Ground-state bootstrap of coupled anharmonic modes

On the whole of ℝ³, with ħ = 1, H = ½(p_x² + p_y² + p_z²) + V and
  V = 0.5x² + 0.25x⁴ + 0.5y⁴ − 0.5z² + 0.5z⁴ + 0.25xy³ + 0.1xz² − 0.5yz.
Bound the ground energy E₀ on both sides.

Bounds, including derived ones, are rounded outwards (lower ones down, upper ones up). Widths, growth factors and percentages come from the printed numbers, and keep two significant digits.

The partial derivatives of V are
  V_x = x³ + 0.25y³ + 0.1z² + x
  V_y = 0.75xy² + 2y³ − 0.5z
  V_z = 2z³ + 0.2xz − 0.5y − z
Stationarity, ⟨[H, O]⟩ = 0, gives
  O = xp_x: ⟨p_x²⟩ = ⟨x⁴⟩ + 0.25⟨xy³⟩ + 0.1⟨xz²⟩ + ⟨x²⟩
  O = yp_y: ⟨p_y²⟩ = 0.75⟨xy³⟩ + 2⟨y⁴⟩ − 0.5⟨yz⟩
  O = zp_z: ⟨p_z²⟩ = 2⟨z⁴⟩ + 0.2⟨xz²⟩ − 0.5⟨yz⟩ − ⟨z²⟩
  O = p_x: ⟨x³⟩ + 0.25⟨y³⟩ + 0.1⟨z²⟩ + ⟨x⟩ = 0
  O = p_y: 0.75⟨xy²⟩ + 2⟨y³⟩ − 0.5⟨z⟩ = 0
So E₀ = ⟨ε⟩, with ε = 0.75x⁴ + 0.75xy³ + 1.5y⁴ + 1.5z⁴ + 0.25xz² + x² − yz − z².

Every state has ⟨O†O⟩ ≥ 0, and the ground state also has ⟨O†[H, O]⟩ ≥ 0, as O cannot lower its energy. For O = ∂_x + W, with a polynomial W, these are ⟨P⟩ ≥ 0 and ⟨N⟩ ≥ 0, where
  P = xV_x + W² − W_x, N = ½V_xx − 2WV_x + 0.5|∇W|², and likewise in the other variables.

From below:
  O = ∂_x + 1.2x + 0.1y + 0.1z²: P₁ = x⁴ + 0.25xy³ + 0.01z⁴ + 0.34xz² + 0.02yz² + 2.44x² + 0.24xy + 0.01y² − 1.2
  O = ∂_y + 0.1x + y − 0.3z: P₂ = 0.75xy³ + 2y⁴ + 0.01x² + 0.2xy − 0.06xz + y² − 1.1yz + 0.09z² − 1
  O = ∂_z − 0.3y + 0.7z: P₃ = 2z⁴ + 0.2xz² + 0.09y² − 0.92yz − 0.51z² − 0.7
  ε − 0.5P₁ − 0.5P₂ − 0.5P₃ = 0.25x⁴ + 0.25xy³ + 0.5y⁴ + 0.495z⁴ − 0.02xz² − 0.01yz² − 0.225x² − 0.22xy + 0.03xz − 0.55y² + 0.01yz − 0.79z² + 1.45
This is 0.82 plus a sum of squares, whose exact Gram matrix has size 9.
Hence E₀ ≥ 0.82.

From above:
  O = ∂_x + 1.6x: N₄ = −3.2x⁴ − 0.8xy³ − 0.32xz² − 1.7x² + 1.78
  O = ∂_y + 2.1y − 0.1z: N₅ = −3.15xy³ + 0.15xy²z − 8.4y⁴ + 0.4y³z + 0.75xy + 3y² + 2.1yz − 0.1z² + 2.21
  O = ∂_z − 0.1y + 2.4z: N₆ = 0.4yz³ − 9.6z⁴ + 0.04xyz − 0.96xz² − 0.1y² + 2.2yz + 7.8z² + 0.1x + 2.385
  −ε − 0.35N₄ − 0.24N₅ − 0.18N₆ = 0.37x⁴ + 0.286xy³ − 0.036xy²z + 0.516y⁴ − 0.096y³z − 0.072yz³ + 0.228z⁴ − 0.0072xyz + 0.0348xz² − 0.405x² − 0.18xy − 0.702y² + 0.1yz − 0.38z² − 0.018x − 1.5827
This equals −2.2 + vᵀGv, where the positive pivots of G's Gaussian elimination show that it is a sum of squares:
  v = (z², yz, y², xy, x², x, 1), G = [0.228, −0.036, −0.01, 0, 0, 0.0174, −0.19; −0.036, 0.02, −0.048, −0.018, 0, −0.0036, 0.05; −0.01, −0.048, 0.516, 0.143, −0.03, 0, −0.351; 0, −0.018, 0.143, 0.06, 0, 0, −0.09; 0, 0, −0.03, 0, 0.37, 0, −0.21; 0.0174, −0.0036, 0, 0, 0, 0.015, −0.009; −0.19, 0.05, −0.351, −0.09, −0.21, −0.009, 0.6173], pivots ≈ 0.23, 0.014, 0.34, 0.018, 0.36, 0.014, 0.031
Hence E₀ ≤ 2.2.

Give weight 1 to x, y and z and weight 2 to each momentum. Both conditions, for all O up to a total weight, and stationarity, for products of two such O, form a semidefinite program in the moments. Its least and greatest ⟨H⟩ bound E₀, and its duals are checked exactly. The width between the bounds is relative to the zero-point energy, E₀ − min V ≈ 1.76.

constraints | free moments | lower | upper | width | seconds
⟨V⟩ with position moments only | 34 | −0.2990 | none | — | 0.03
weight 2, without ⟨O†[H, O]⟩ ≥ 0 | 28 | 0.93 | none | — | 0.04
weight 2 (13 operators) | 46 | 0.93 | 2.10 | 0.66 | 0.08
weight 3 (32 operators) | 134 | 1.4512 | 1.542 | 0.052 | 1
weight 4 (71 operators) | 263 | 1.458672 | 1.4611 | 0.0014 | 27

Trial states give E₀ ≤ 1.480 (Hartree product) and E₀ ≤ 1.458720 (24 oscillator states a variable). The bootstrap's upper bound passes the first at weight 4.

With constraints left out at weight 3, each bound's distance from the opposite end of the best interval, [1.458672, 1.458720], grows by the factor in brackets:

restriction | lower | upper
momenta appear in no product | 1.444 (×2.0) | 2.07 (×7.3)
no O above weight 2 mixes variables | 1.436 (×3.0) | 1.555 (×1.2)
⟨O†O⟩ only without momenta | 0.23 (×160) | 2.08 (×7.5)
⟨O†[H, O]⟩ ≥ 0 only to weight 2, stationarity kept | 0.93 (×70) | 2.10 (×7.7)
no O of weight 3 acts on y | 1.28 (×24) | 1.78 (×3.9)

The same constraints bound other means. The further columns are uncertified.

mean of | certified at weight 3 | a loose optimum at weight 2, without ⟨O†[H, O]⟩ ≥ 0 | Hartree product state
x | [−0.031, −0.017] | −0.036 | −0.023
y | [−0.036, 0.044] | 0.0048 | 0.0033
z | [−0.08, 0.09] | 0.0017 | 0.0013
x² | [0.3517, 0.3594] | 0.43 | 0.36
y² | [0.356, 0.392] | 0.57 | 0.36
z² | [0.420, 0.508] | 0.80 | 0.45
xy | [−0.031, −0.019] | −0.034 | 0 within 10⁻⁴
yz | [0.045, 0.105] | 0.23 | 0 within 10⁻⁴
xz | [−0.016, −0.0003] | −0.020 | 0 within 10⁻⁴

The covariance of x and y is in [−0.033, −0.017], so they are anticorrelated. A Gaussian with variances 0.35, 0.35 and 0.41, centred at (−0.02, 0, 0), gives E₀ ≤ 1.5166, above the best upper bound by 3.3% of the zero-point energy. The harmonic approximation min V + ½Σω, with min V ≈ −0.299 and ω ≈ 0.97, 1.42, 1.83, gives 1.811, which is provably too high.